The order of the levels of the field of a Gaussian charge

In the continuum in three dimensions, H = −½∇² + V(r) in atomic units, with V(r) = −erf(0.1r)/r. A level's label starts with its number of radial nodes plus ℓ + 1. In what order do the lowest levels come, and how short a proof does each step have?

Bounds are rounded outwards (lower ones down, upper ones up), and each staircase's heights away from the curve that it bounds, sometimes with an extra margin. Gaps between levels come from the printed numbers.

At a fixed energy ε, w = √r times the radial function obeys w″ = Qw in the variable ln r, with Q = (ℓ + ½)² + 2r²(V − ε). By Sturm's theorem its zeros count the sector's levels below ε, and raising Q can only remove zeros. So a staircase above Q can prove that one level is below ε, and a staircase below Q that the next is above. The table lists consecutive levels from a validated integration, with the running number of states, not counting spin. It then gives the gap to the next level, between the middles of their intervals and relative to the lower one's binding energy, a separating ε, and the fewest steps found for the two staircases, with at most 60 each and round radii.

level | E between | states | gap | ε | steps
1s | −0.07726 and −0.07725 | 1 | 26% | −0.067 | 7 + 3
2p | −0.05752 and −0.05751 | 4 | 22% | −0.051 | 8 + 11
2s | −0.04486 and −0.04485 | 5 | 8.1% | −0.0423 | 29 + 23
3d | −0.04124 and −0.04123 | 10 | 18% | −0.037 | 9 + 13
3p | −0.03367 and −0.03366 | 13 | 15% | −0.03 | 14 + 10
4f | −0.02863 and −0.02862 | 20 | 4.3% | – | none found
3s | −0.02739 and −0.02738 | 21 | 8.7% | −0.0262 | 59 + 25
4d | −0.02502 and −0.02501 | 26 | 14% | −0.023 | 16 + 25
4p | −0.02149 and −0.02148 | 29 | – | – | –

Two of these pairs of staircases are written out below. On a step of height ±k², let a be k times its length in ln r. Then y = w′/w becomes k(y + k tanh a)/(k + y tanh a) for +k², and k(y − k tan a)/(k + y tan a) for −k². A finite first step starts w at y = k, and the last step adds a zero if it's entered with y < −k. A wall is an infinitely high step, which starts w at zero or ends the count. Each row gives the radius where a step ends, its height (proved in interval arithmetic), a, the new y and the zeros so far. The proof itself uses unrounded a and y.

For 3d < −0.037, Q = 6.25 + 0.074r² − 2r erf(0.1r), and a staircase above Q must give at least one zero:
r | height | a | y | zeros
6.4 | 6.26 | – | 2.502 | 0
8.6 | 1.16 | 0.3182 | 1.652 | 0
10.5 | −1.62 | 0.2541 | 0.9884 | 0
12.5 | −3.7 | 0.3354 | 0.2696 | 0
18 | −5.25 | 0.8355 | −2.003 | 0
21 | −2.99 | 0.2666 | −3.620 | 0
25.5 | 3.39 | 0.3575 | −9.178 | 0
37 | 33.56 | 2.156 | 6.523 | 1
∞ | wall | – | – | 1

For 3p > −0.037, Q = 2.25 + 0.074r² − 2r erf(0.1r), and a staircase below Q must give at most one zero:
r | height | a | y | zeros
2.8 | 1.1 | – | 1.049 | 0
3.9 | 0.1 | 0.1048 | 0.8036 | 0
4.9 | −1 | 0.2283 | 0.4814 | 0
5.7 | −2 | 0.2139 | 0.1622 | 0
6.9 | −3.5 | 0.3574 | −0.5196 | 0
8 | −4.9 | 0.3274 | −1.382 | 0
9.6 | −6.8 | 0.4754 | −3.746 | 0
19.5 | −10.1 | 2.252 | 0.07064 | 1
22 | −8.4 | 0.3496 | −0.9774 | 1
25 | −5.9 | 0.3105 | −2.017 | 1
28 | −1.5 | 0.1388 | −2.842 | 1
33 | 4.2 | 0.3367 | −3.959 | 1
∞ | 16.8 | – | k ≈ 4.099 | 1

For 3p < −0.03, Q = 2.25 + 0.06r² − 2r erf(0.1r), and a staircase above Q must give at least two zeros:
r | height | a | y | zeros
3.3 | 2.3 | – | 1.517 | 0
4.5 | 0.6 | 0.2402 | 1.163 | 0
5.7 | −0.8 | 0.2114 | 0.7589 | 0
6.8 | −2.4 | 0.2734 | 0.2853 | 0
7.9 | −4 | 0.2999 | −0.3190 | 0
9.3 | −5.6 | 0.3861 | −1.355 | 0
14.5 | −7.6 | 1.224 | 24.85 | 1
21.5 | −12.9 | 1.415 | 0.04485 | 1
24.5 | −10.7 | 0.4273 | −1.436 | 1
27.5 | −7.3 | 0.3121 | −2.785 | 1
31 | −2 | 0.1694 | −4.564 | 1
36 | 8.1 | 0.4256 | −9.610 | 1
50 | 52.3 | 2.376 | 8.174 | 2
∞ | wall | – | – | 2

For 4f > −0.03, Q = 12.25 + 0.06r² − 2r erf(0.1r), and a staircase below Q must give no zeros:
r | height | a | y | zeros
7.7 | 4.66 | – | 2.159 | 0
9.6 | 1.93 | 0.3064 | 1.759 | 0
11 | 0.14 | 0.05094 | 1.435 | 0
12.5 | −1.45 | 0.1539 | 1.053 | 0
14.5 | −2.97 | 0.2558 | 0.5196 | 0
22.5 | −3.92 | 0.8699 | −1.393 | 0
25.5 | −2.31 | 0.1902 | −2.048 | 0
29.5 | 0.28 | 0.07710 | −2.858 | 0
35 | 5.46 | 0.3995 | −3.678 | 0
∞ | 15.74 | – | k ≈ 3.967 | 0